Testing six moments of two qubits

X, Y, Z are Pauli matrices. Does any state have these means?
  (a) ⟨X₂⟩ = −0.1, ⟨Z₁⟩ = 0, ⟨X₁X₂⟩ = −0.6, ⟨X₁Z₂⟩ = −0.7, ⟨Y₁Y₂⟩ = 1, ⟨Z₁Z₂⟩ = 0.7
  (b) ⟨X₂⟩ = 0, ⟨Z₁⟩ = 0, ⟨X₁X₂⟩ = 0.6, ⟨X₁Z₂⟩ = 0.8, ⟨Y₁Y₂⟩ = 1, ⟨Z₁Z₂⟩ = −0.6
  (c) ⟨X₂⟩ = 0.2, ⟨Z₁⟩ = 0, ⟨X₁X₂⟩ = −0.6, ⟨X₁Z₂⟩ = −0.8, ⟨Y₁Y₂⟩ = 1, ⟨Z₁Z₂⟩ = 0.6
  (d) ⟨X₂⟩ = −0.6, ⟨Z₁⟩ = −0.6, ⟨X₁X₂⟩ = 0, ⟨X₁Z₂⟩ = 0.8, ⟨Y₁Y₂⟩ = 0.8, ⟨Z₁Z₂⟩ = 0

(a) For A = x₁·X₁ + x₂·iY₁ + x₃·X₂ + x₄·Z₁Z₂ + x₅·iZ₁Y₂ with real x, every state has ⟨A†A⟩ = xᵀMx ≥ 0. Here Mᵢⱼ is the real part of ⟨Oᵢ†Oⱼ⟩, for the operators O in A:
  M₁₁ = 1; M₁₂ = −⟨Z₁⟩; M₁₃ = ⟨X₁X₂⟩; M₁₄ = 0; M₁₅ = ⟨Y₁Y₂⟩
  M₂₂ = 1; M₂₃ = 0; M₂₄ = ⟨X₁Z₂⟩; M₂₅ = 0
  M₃₃ = 1; M₃₄ = 0; M₃₅ = −⟨Z₁Z₂⟩
  M₄₄ = 1; M₄₅ = ⟨X₂⟩
  M₅₅ = 1
With the given numbers, M = [[1, 0, −0.6, 0, 1], [0, 1, 0, −0.7, 0], [−0.6, 0, 1, 0, −0.7], [0, −0.7, 0, 1, −0.1], [1, 0, −0.7, −0.1, 1]]. No principal 2 × 2 minor is negative. Completing squares,
  10xᵀMx = (1/10)(10x₂ − 7x₄)² + (1/510)(51x₄ − 10x₅)² + (2/5)(5x₁ − 3x₃ + 5x₅)² + (1/160)(32x₃ − 5x₅)² − (575/1632)x₅².

The squared forms are independent, so a negative coefficient makes xᵀMx negative for some x, and no state has these means. For example, A = 4X₁ − iY₁ − X₂ − Z₁Z₂ − 5iZ₁Y₂ demands 44 + 8⟨Z₁⟩ − 8⟨X₁X₂⟩ − 40⟨Y₁Y₂⟩ + 2⟨X₁Z₂⟩ − 10⟨Z₁Z₂⟩ + 10⟨X₂⟩ ≥ 0, but 44 − 8·(−0.6) − 40 + 2·(−0.7) − 10·0.7 + 10·(−0.1) = −0.6.

(b) With the given numbers, M = [[1, 0, 0.6, 0, 1], [0, 1, 0, 0.8, 0], [0.6, 0, 1, 0, 0.6], [0, 0.8, 0, 1, 0], [1, 0, 0.6, 0, 1]]. Completing squares,
  5xᵀMx = (1/5)(5x₂ + 4x₄)² + (9/5)x₄² + (1/5)(5x₁ + 3x₃ + 5x₅)² + (16/5)x₃².

No square has a negative coefficient, which proves nothing by itself. But the means are those of |↑↑⟩ + 2|↑↓⟩ + 2|↓↑⟩ − |↓↓⟩ (with Z = 1 on ↑), of squared norm 10.

(c) With the given numbers, M = [[1, 0, −0.6, 0, 1], [0, 1, 0, −0.8, 0], [−0.6, 0, 1, 0, −0.6], [0, −0.8, 0, 1, 0.2], [1, 0, −0.6, 0.2, 1]]. Completing squares,
  5xᵀMx = (1/5)(5x₂ − 4x₄)² + (1/45)(9x₄ + 5x₅)² + (1/5)(5x₁ − 3x₃ + 5x₅)² + (16/5)x₃² − (5/9)x₅².

No state has these means: A = 2X₁ + iY₁ + Z₁Z₂ − 2iZ₁Y₂ demands 10 − 4⟨Z₁⟩ − 8⟨Y₁Y₂⟩ + 2⟨X₁Z₂⟩ − 4⟨X₂⟩ ≥ 0, but 10 − 8 + 2·(−0.8) − 4·0.2 = −0.4.

(d) With the given numbers, M = [[1, 0.6, 0, 0, 0.8], [0.6, 1, 0, 0.8, 0], [0, 0, 1, 0, 0], [0, 0.8, 0, 1, −0.6], [0.8, 0, 0, −0.6, 1]]. Completing squares,
  5xᵀMx = 5x₃² + (1/5)(5x₁ + 3x₂ + 4x₅)² + (1/5)(−4x₂ − 5x₄ + 3x₅)².

The means pass, and are those of |↑↑⟩ + |↑↓⟩ + 2|↓↑⟩ − 2|↓↓⟩, of squared norm 10.